Moment hierarchy for the spin-1/2 Heisenberg model on a six-coordinated hexagonal net, J = (1, 1, 1)

Spins 1/2 sit on an infinite six-coordinated hexagonal net. Its 3D cell has six sites (A1 to A6), and A1(0,0,1) is A1 shifted by (0,0,1) cells. Each cell's 18 bonds form three symmetry classes:
class 1, J₁ = 1: A1–A1(0,0,1), A2–A2(0,0,1), A3–A3(0,0,1), A4–A4(0,0,1), A5–A5(0,0,1), A6–A6(0,0,1) (making chains)
class 2, J₂ = 1: A1–A3, A1–A3(0,0,1), A2–A5, A2–A5(0,0,−1), A4–A6(1,0,0), A4–A6(1,0,−1) (making chains)
class 3, J₃ = 1: A1–A2, A1–A4(0,0,1), A2–A4, A3–A5(0,−1,−1), A3–A6(0,−1,0), A5–A6 (making chains)
H = Σ J Sᵢ·Sⱼ counts each bond once, with ħ = 1. Bound the ground-state energy per site, e.

Bounds and proved ranges are rounded outwards (lower ends down, upper ends up). Gaps and percentages come from the printed numbers.

Let c₁, c₂, c₃ be the means of ⟨S·S⟩ over each class. Then e = c₁ + c₂ + c₃. Squares give a first bound. Their four-spin terms cancel by S×S = iS, and an unbonded pair is given its extreme S·S.
Let S be A1's spin, and L₁ the sum over A1(0,0,1), A1(0,0,−1), L₂ the sum over A3, A3(0,0,1) and L₃ the sum over A2, A4(0,0,1). For U = −3.2 S − 0.4 L₁ − 0.4 L₂ − 0.5 L₃ + iS×(0.9 L₁ + 0.8 L₂ + L₃) and V = 1.6 + S·(0.9 L₁ + 0.8 L₂ + L₃),
  0 ≤ U†·U + V² = 10.24 + 9.67 S·L₁ + 8.96 S·L₂ + 10.8 S·L₃ + 0.7675 L₁² + 1.4 L₁·L₂ + 1.75 L₁·L₃ + 0.64 L₂² + 1.6 L₂·L₃ + L₃².
On average S·L₁ = 2c₁, S·L₂ = 2c₂, S·L₃ = 2c₃, L₁² ≤ 2, L₁·L₂ ≤ 0.5 + 2c₂, L₁·L₃ ≤ 1, L₂² = 1.5 + 2c₁, L₂·L₃ ≤ 1 and L₃² ≤ 2, so 20.62 c₁ + 20.72 c₂ + 21.6 c₃ ≥ −18.785.
Multiplying by 0.04826 gives e ≥ −0.90657 + R, with the remainder R = 0.00488 c₁ + 0.00006 c₂ − 0.04242 c₃ (rounded away from zero). Since c₁ ≥ −3/4, c₂ ≥ −3/4 and c₃ ≤ 1/4, R ≥ −0.01431. So e ≥ −0.9209.

Any state bounds e from above. These repeat a unit along the given cell vectors, perhaps with commuting or disjoint gates on top, so that interval arithmetic can evaluate them on the infinite lattice.
optimized unit | repeated by | e ≤
twelve unentangled spins | (1,0,0) (0,1,0) (0,0,2) | −0.5 + 10⁻⁶
twelve spins with 36 commuting gates exp(−iθSᶻSᶻ), one a bond, in local axes | (1,0,0) (0,1,0) (0,0,2) | −0.6559
one 16-site and one 8-site cluster | (1,0,0) (0,1,0) (0,0,4) | −0.5975
one 16-site and one 8-site cluster joined by four 4-site, two 3-site and one 2-site gate | (1,0,1) (0,1,1) (0,0,4) | −0.6640

The matrix ⟨P†Q⟩ over any list of operators is positive semidefinite in every state. A ground state averaged over symmetries keeps its energy, so entries can be equated under translations and 12 point operations, and many vanish or coincide by spin symmetries and time reversal. Optimizing over the remaining entries, or moments, is a semidefinite program, whose dual certificate is verified in interval arithmetic. The list is centred on A1, with 1 included, and reach is the sum of an operator's sites' distances from the centre, in bonds. For example, with A1, A1(0,0,1), A3 as sites 0 to 2, the matrix's real part, summed over components, includes
P \ Q | S₀ | S₁ | S₂ | iS₀×S₁ | iS₀×S₂
S₀ | 3/4 | c₁ | c₂ | −c₁ | −c₂
S₁ | c₁ | 3/4 | ⟨S₁·S₂⟩ | c₁ | 0
S₂ | c₂ | ⟨S₁·S₂⟩ | 3/4 | 0 | c₂
iS₀×S₁ | −c₁ | c₁ | 0 | 3/8 − (1/2)c₁ | (1/2)⟨S₁·S₂⟩
iS₀×S₂ | −c₂ | 0 | c₂ | (1/2)⟨S₁·S₂⟩ | 3/8 − (1/2)c₂

rung | operators added (how many) | moments | e ≥ | relative gap to −0.6640 | uncertified c₁, c₂, c₃ | seconds
1 | Sᵢ to reach 1 (7) | 9 | −1.5843 | 139% | −0.674, −0.168, −0.742 | <0.1
2 | Sᵢ to reach 3 (53) | 107 | −1.5843 | 139% | −0.675, −0.168, −0.742 | <0.1
3 | Sᵢ·Sⱼ on bonds to reach 3 (33) | 207 | −1.0695 | 61% | −0.421, −0.143, −0.505 | <0.1
4 | Sᵢ×Sⱼ on bonds to reach 3 (33) | 398 | −0.7720 | 16% | −0.309, −0.106, −0.356 | 0.2
5 | rank-2 SᵢSⱼ on bonds to reach 3 (33) | 398 | −0.7720 | 16% | −0.309, −0.106, −0.356 | 0.2
6 | products of spins two steps apart to reach 2 (84) | 1010 | −0.7626 | 15% | −0.306, −0.101, −0.355 | 0.7
7 | three-spin products to reach 2 (60) | 1325 | −0.7611 | 15% | −0.306, −0.096, −0.359 | 1
8 | Sᵢ to reach 4 (105); Sᵢ·Sⱼ on bonds to reach 4 (44); products of spins two steps apart to reach 3 (150); three-spin products to reach 3 (164) | 4394 | −0.7525 | 13% | −0.306, −0.086, −0.360 | 25
Rank 2 is the symmetric traceless part of the tensor product, and pairs two steps apart get all three products. Three-spin products live on connected triples, as Sᵢ(Sⱼ·Sₖ) and Sᵢ·(Sⱼ×Sₖ). The levels of a two-arm star require 2c₃ ≥ −1, but rungs 1, 2 and 3 have −1.484, −1.484 and −1.010. Rung 4 has −0.712.

Starting from rung 7's −0.7611, each group of operators is either dropped or extended by one shell, and the extensions' gains were used to choose rung 8:
operators | e ≥ if dropped | next reach (how many) | moments | e ≥ if extended
Sᵢ | −0.7813 | 4 (105) | 2472 | −0.7575
Sᵢ·Sⱼ on bonds | −0.7615 | 4 (44) | 1449 | −0.7610
Sᵢ×Sⱼ on bonds | −0.7758 | 4 (44) | 1573 | −0.7608
rank-2 SᵢSⱼ on bonds | −0.7611 | 4 (44) | 1697 | −0.7611
products of spins two steps apart | −0.7691 | 3 (150) | 2033 | −0.7598
three-spin products | −0.7626 | 3 (164) | 2080 | −0.7572
Dropping Sᵢ costs most, 0.0202 or 21% of that rung's gap. Of the extensions that were run, that of three-spin products gains most, 0.0039 or 4.0% of that rung's gap. Adding Sᵢ·Sⱼ on bonds gained 0.5148 at first, but only 0.0004 of that is lost by dropping them now.

Rung 8 raises the −0.9209 worked out above to −0.7525, with a separate certificate that isn't printed. So −0.7525 ≤ e ≤ −0.6640, which is 0.1640 to 0.2525 below the unentangled state's −0.5. Diagonalizing 18 sites with periods (1,0,0) (0,1,0) (0,0,3) gives an uncertified −0.7015. Minimizing and maximizing a mean under rung 7 and e ≤ −0.6640 bounds it too.
symmetry-averaged mean | rung 8, uncertified | best trial state | proved range
c₁ | −0.306 | −0.298 | −0.445 to −0.057
c₂ | −0.086 | −0.026 | −0.272 to 0.041
c₃ | −0.360 | −0.340 | −0.448 to −0.162
S·S on A1–A4 (2 steps) | 0.219 | not run | ≥ 0.042
S·S on A1–A2(0,0,−1) (2 steps) | 0.180 | not run | ≥ −0.071
S·S on A1–A4(0,0,−1) (3 steps) | −0.158 | not run | −0.384 to 0.218
S·S on A1–A5(0,0,1) (3 steps) | −0.091 | not run | not run
S·S on A1–A4(0,0,−2) (4 steps) | 0.087 | not run | not run

At other values of J₃, rung 7 and a state with commuting gates, its repeating unit and angles chosen afresh for each row, give these bounds, beside the rung's uncertified means:
J₃ | e ≥ | e ≤ | relative gap | c₁ | c₂ | c₃ | S·S on A1–A4
0.25 | −0.5433 | −0.4580 | 19% | −0.39 | −0.11 | −0.19 | 0.15
0.5 | −0.6010 | −0.5135 | 17% | −0.36 | −0.10 | −0.27 | 0.19
0.75 | −0.6755 | −0.5803 | 16% | −0.33 | −0.10 | −0.32 | 0.21
1.25 | −0.8542 | −0.7379 | 16% | −0.28 | −0.09 | −0.38 | 0.22
1.5 | −0.9527 | −0.8244 | 16% | −0.27 | −0.08 | −0.40 | 0.22
2 | −1.1598 | −1.0066 | 15% | −0.24 | −0.07 | −0.42 | 0.22